Rotating before bounding: the Majorana–Hubbard model on a graph of eight sites and eight bonds

The γᵢ are Hermitian, with γᵢγⱼ + γⱼγᵢ = 2δᵢⱼ, and act on 16 states, of both fermion parities. A string is a Hermitian product such as iγ₁γ₂, and squares to 1. Enclose the lowest eigenvalue E₀ of
  (a) H = −2iγ₁γ₂ + iγ₂γ₃ + 2iγ₃γ₄ − 2iγ₄γ₅ − 2iγ₄γ₆ + iγ₅γ₇ + iγ₆γ₇ − 2iγ₇γ₈ + γ₄γ₅γ₆γ₇
  (b) H = −iγ₁γ₂ − iγ₂γ₃ − iγ₃γ₄ − iγ₄γ₅ − iγ₄γ₆ − iγ₅γ₇ − iγ₆γ₇ − iγ₇γ₈ + γ₄γ₅γ₆γ₇

Bounds, including intermediate ones, are rounded outwards (lower ones down, upper ones up). Percentages come from the rounded numbers as printed.

(a) A sum Σ aP of mutually anticommuting strings squares to Σ a², so it is at least −√(Σ a²). Splitting the terms into such groups,
  −2iγ₁γ₂ + iγ₂γ₃ ≥ −√(4 + 1) = −√5
  2iγ₃γ₄ − 2iγ₄γ₅ − 2iγ₄γ₆ ≥ −√(4 + 4 + 4) = −2√3
  iγ₅γ₇ + iγ₆γ₇ − 2iγ₇γ₈ ≥ −√(1 + 1 + 4) = −√6
  γ₄γ₅γ₆γ₇ ≥ −1
and E₀ ≥ −1 − 2√3 − √5 − √6 ≥ −9.1497.

A unitary U = exp(iθG/2) keeps the spectrum but changes this bound, so G and θ can be chosen to improve it. A string P that anticommutes with G becomes U†PU = cP + i·sPG, where c = cos θ and s = sin θ. G = iγ₄γ₇ with c = 0.6, s = −0.8 sends
  2iγ₃γ₄ → (6i/5)γ₃γ₄ + (8i/5)γ₃γ₇, −2iγ₄γ₅ → −(6i/5)γ₄γ₅ + (8i/5)γ₅γ₇, −2iγ₄γ₆ → −(6i/5)γ₄γ₆ + (8i/5)γ₆γ₇, iγ₅γ₇ → (3i/5)γ₅γ₇ + (4i/5)γ₄γ₅, iγ₆γ₇ → (3i/5)γ₆γ₇ + (4i/5)γ₄γ₆, −2iγ₇γ₈ → −(6i/5)γ₇γ₈ + (8i/5)γ₄γ₈
and gives H′ = −2iγ₁γ₂ + iγ₂γ₃ + (6i/5)γ₃γ₄ + (8i/5)γ₃γ₇ − (2i/5)γ₄γ₅ + (11i/5)γ₅γ₇ − (2i/5)γ₄γ₆ + (11i/5)γ₆γ₇ − (6i/5)γ₇γ₈ + (8i/5)γ₄γ₈ + γ₄γ₅γ₆γ₇.
G = iγ₄γ₇ with c = 0.96, s = −0.28 sends
  (6i/5)γ₃γ₄ → (144i/125)γ₃γ₄ + (42i/125)γ₃γ₇, (8i/5)γ₃γ₇ → (192i/125)γ₃γ₇ − (56i/125)γ₃γ₄, −(2i/5)γ₄γ₅ → −(48i/125)γ₄γ₅ + (14i/125)γ₅γ₇, (11i/5)γ₅γ₇ → (264i/125)γ₅γ₇ + (77i/125)γ₄γ₅, −(2i/5)γ₄γ₆ → −(48i/125)γ₄γ₆ + (14i/125)γ₆γ₇, (11i/5)γ₆γ₇ → (264i/125)γ₆γ₇ + (77i/125)γ₄γ₆, −(6i/5)γ₇γ₈ → −(144i/125)γ₇γ₈ + (42i/125)γ₄γ₈, (8i/5)γ₄γ₈ → (192i/125)γ₄γ₈ + (56i/125)γ₇γ₈
and gives H″ = −2iγ₁γ₂ + iγ₂γ₃ + (88i/125)γ₃γ₄ + (234i/125)γ₃γ₇ + (29i/125)γ₄γ₅ + (278i/125)γ₅γ₇ + (29i/125)γ₄γ₆ + (278i/125)γ₆γ₇ − (88i/125)γ₇γ₈ + (234i/125)γ₄γ₈ + γ₄γ₅γ₆γ₇.

Grouping again,
  −2iγ₁γ₂ + iγ₂γ₃ ≥ −2.237
  (88i/125)γ₃γ₄ + γ₄γ₅γ₆γ₇ + (234i/125)γ₄γ₈ ≥ −2.237
  (29i/125)γ₄γ₅ + (29i/125)γ₄γ₆ ≥ −0.329
  (234i/125)γ₃γ₇ + (278i/125)γ₅γ₇ + (278i/125)γ₆γ₇ − (88i/125)γ₇γ₈ ≥ −3.728
so E₀ ≥ −8.531.

For an upper bound, use the original H and start from the uniform mixture with iγ₁γ₂ = iγ₄γ₅ = iγ₇γ₈ = 1. Apply U in turn for
  G = iγ₅γ₆, c₁ = 21/29, s₁ = 20/29
  G = iγ₃γ₅, c₂ = 21/29, s₂ = −20/29
  G = iγ₅γ₈, c₃ = 15/17, s₃ = −8/17
  G = iγ₁γ₃, c₄ = 24/25, s₄ = 7/25
Only products of the fixed strings have nonzero means in the starting state, so ⟨iγ₁γ₂⟩ = c₄ = 24/25, ⟨iγ₂γ₃⟩ = −s₄ = −7/25, ⟨iγ₃γ₄⟩ = c₁s₂c₄ = −2016/4205, ⟨iγ₄γ₅⟩ = c₁c₂c₃ = 6615/14297, ⟨iγ₄γ₆⟩ = s₁ = 20/29, ⟨iγ₅γ₇⟩ = s₃ = −8/17, ⟨iγ₆γ₇⟩ = 0, ⟨iγ₇γ₈⟩ = c₃ = 15/17, ⟨γ₄γ₅γ₆γ₇⟩ = s₁s₃ = −160/493. This gives ⟨H⟩ = −2·(24/25) − 7/25 + 2·(−2016/4205) − 2·(6615/14297) − 2·(20/29) − 8/17 − 2·(15/17) − 160/493 ≤ −8.0233.

Hence −8.531 ≤ E₀ ≤ −8.0233, a gap of 6.3% of the trial energy's depth below the spectrum's mean (at 0). Numerically (uncertified) E₀ ≈ −8.1240, so the lower bound has 80% of the slack.

(b) Grouping the terms,
  −iγ₁γ₂ − iγ₂γ₃ ≥ −√(1 + 1) = −√2
  −iγ₃γ₄ − iγ₄γ₅ − iγ₄γ₆ ≥ −√(1 + 1 + 1) = −√3
  −iγ₅γ₇ − iγ₆γ₇ − iγ₇γ₈ ≥ −√(1 + 1 + 1) = −√3
  γ₄γ₅γ₆γ₇ ≥ −1
and E₀ ≥ −1 − √2 − 2√3 ≥ −5.8784.

G = iγ₄γ₇ with c = 0.6, s = −0.8 sends
  −iγ₃γ₄ → −(3i/5)γ₃γ₄ − (4i/5)γ₃γ₇, −iγ₄γ₅ → −(3i/5)γ₄γ₅ + (4i/5)γ₅γ₇, −iγ₄γ₆ → −(3i/5)γ₄γ₆ + (4i/5)γ₆γ₇, −iγ₅γ₇ → −(3i/5)γ₅γ₇ − (4i/5)γ₄γ₅, −iγ₆γ₇ → −(3i/5)γ₆γ₇ − (4i/5)γ₄γ₆, −iγ₇γ₈ → −(3i/5)γ₇γ₈ + (4i/5)γ₄γ₈
and gives H′ = −iγ₁γ₂ − iγ₂γ₃ − (3i/5)γ₃γ₄ − (4i/5)γ₃γ₇ − (7i/5)γ₄γ₅ + (i/5)γ₅γ₇ − (7i/5)γ₄γ₆ + (i/5)γ₆γ₇ − (3i/5)γ₇γ₈ + (4i/5)γ₄γ₈ + γ₄γ₅γ₆γ₇.

Grouping again,
  −iγ₁γ₂ − iγ₂γ₃ ≥ −1.415
  −(3i/5)γ₃γ₄ − (7i/5)γ₄γ₅ − (7i/5)γ₄γ₆ + (4i/5)γ₄γ₈ ≥ −2.219
  −(4i/5)γ₃γ₇ + γ₄γ₅γ₆γ₇ − (3i/5)γ₇γ₈ ≥ −1.415
  (i/5)γ₅γ₇ + (i/5)γ₆γ₇ ≥ −0.283
so E₀ ≥ −5.332.

For an upper bound, use the original H and start from the uniform mixture with iγ₂γ₃ = iγ₄γ₅ = iγ₇γ₈ = 1. Apply U in turn for
  G = iγ₆γ₈, c₁ = 3/5, s₁ = 4/5
  G = iγ₁γ₃, c₂ = 21/29, s₂ = 20/29
  G = iγ₃γ₅, c₃ = 12/13, s₃ = 5/13
  G = iγ₅γ₈, c₄ = 24/25, s₄ = 7/25
Then ⟨iγ₁γ₂⟩ = s₂ = 20/29, ⟨iγ₂γ₃⟩ = c₂c₃ = 252/377, ⟨iγ₃γ₄⟩ = s₃ = 5/13, ⟨iγ₄γ₅⟩ = c₃c₄ = 288/325, ⟨iγ₄γ₆⟩ = 0, ⟨iγ₅γ₇⟩ = c₁s₄ = 21/125, ⟨iγ₆γ₇⟩ = s₁ = 4/5, ⟨iγ₇γ₈⟩ = c₁c₄ = 72/125, ⟨γ₄γ₅γ₆γ₇⟩ = −s₁c₃c₄ = −1152/1625. This gives ⟨H⟩ = −20/29 − 252/377 − 5/13 − 288/325 − 21/125 − 4/5 − 72/125 − 1152/1625 ≤ −4.8817.

Hence −5.332 ≤ E₀ ≤ −4.8817, a gap of 9.2% of the trial energy's depth below the spectrum's mean (at 0). Numerically E₀ ≈ −4.9523, so the lower bound has 84% of the slack.